The best order of 5 unequal inverse-square repellers in a quartic well

5 classical particles move on the x axis: 2 of kind A (charge q = 1, trap energy 0.25x⁴), 1 of kind B (charge q = 3, trap energy 0.75x⁴), 1 of kind C (charge q = 4, trap energy x⁴) and 1 of kind D (charge q = 9, trap energy 2.25x⁴). A pair at distance r adds qq′/r². Find the order in the ground state, and enclose its energy E₀.

Bounds, including the cost of other orders, are rounded outwards (lower ones down, upper ones up), and the closest rival's energy down and its slack up. Percentages come from the printed bounds.

In a fixed order each pair energy is convex in x′ − x, so it lies above its tangent at trial positions, a constant force 2qq′/r³. The particles then decouple. With G the net force on one from the others, minimizing qx⁴/4 − Gx gives E ≥ E_trial − Σ [qx⁴/4 − Gx + ¾(G⁴/q)^(1/3)] for that whole order. Take ACBDA at −2.32, −1.42, −0.32, 1.11, 2.28. For each later particle, a row gives the distance, the pair energy and the force on that particle.
A₁ | 0.9, 4.93827, 10.974 | 2, 0.75, 0.75 | 3.43, 0.76499, 0.446 | 4.6, 0.04726, 0.021
C₂ | 1.1, 9.91736, 18.032 | 2.53, 5.62421, 4.446 | 3.7, 0.29218, 0.158
B₃ | 1.43, 13.20358, 18.467 | 2.6, 0.44379, 0.341
D₄ | 1.17, 6.57462, 11.239
particle | G | qx³ | slack
A₁ | −12.191 | −12.487 | 0.00273
C₂ | −11.662 | −11.453 | 0.000898
B₃ | −0.026 | −0.098 | 0.00355
D₄ | 12.12 | 12.309 | 0.000537
A₅ | 11.759 | 11.852 | 0.000280
The rows' pair energies sum to 6.50052 + 15.83375 + 13.64737 + 6.57462, and the trap adds 21.48779. The minimum for ACBDA is therefore in [64.0360, 64.0441].

trial for ACBDA | lower | upper | gap/E₀
equal spacing 1.1 from −2.3, matched to the equilibrium | 25 | 70 | 70%
equilibrium rounded to 0.1 | 63.61 | 64.09 | 0.75%
equilibrium rounded to 0.01 | 64.0360 | 64.0441 | 0.013%
equilibrium rounded to 0.001 | 64.042739 | 64.042775 | 5.6×10⁻⁵%

The closest rival, ABCDA, taken at −2.34, −1.52, −0.44, 1.1, 2.27, has the unbalanced forces 0.302, −0.747, 0.443, −0.059, 0.074, so it can't go below its energy less its slack, 64.575 − 0.122 = 64.453. Certifying all 30 orders (up to reflection) at their equilibria, in interval arithmetic, took 0.04 s. The table has the lowest 14 and the highest two.
rank | order | spacings | E, at least
1 | ACBDA | 0.89, 1.10, 1.43, 1.17 | 64.042766
2 | ABCDA | 0.81, 1.09, 1.54, 1.17 | 64.572
3 | ADACB | 1.16, 1.12, 0.87, 1.08 | 64.654
4 | ADABC | 1.16, 1.10, 0.78, 1.07 | 64.992
5 | ACBAD | 0.88, 1.05, 0.77, 1.08 | 65.50
6 | ADBAC | 1.16, 1.39, 0.75, 0.81 | 65.69
7 | ABCAD | 0.80, 1.05, 0.85, 1.09 | 65.69
8 | ADCAB | 1.16, 1.51, 0.82, 0.75 | 65.86
9 | ACABD | 0.88, 0.80, 0.75, 1.36 | 66.11
10 | AADCB | 0.59, 1.07, 1.55, 1.10 | 66.15
11 | AADBC | 0.59, 1.06, 1.43, 1.10 | 66.16
12 | ACADB | 0.90, 0.86, 1.12, 1.37 | 66.17
13 | AACBD | 0.57, 0.80, 1.09, 1.39 | 66.28
14 | ABDCA | 0.82, 1.39, 1.52, 0.90 | 66.39
29 | BAACD | 0.71, 0.52, 0.78, 1.45 | 68.91
30 | BAADC | 0.73, 0.54, 1.06, 1.46 | 69.15
The first equilibrium's energy is at most 64.042767. So 64.042766 ≤ E₀ ≤ 64.042767, and the ground state is ACBDA. Any inequivalent order costs at least 0.52 more, about 0.81% of E₀.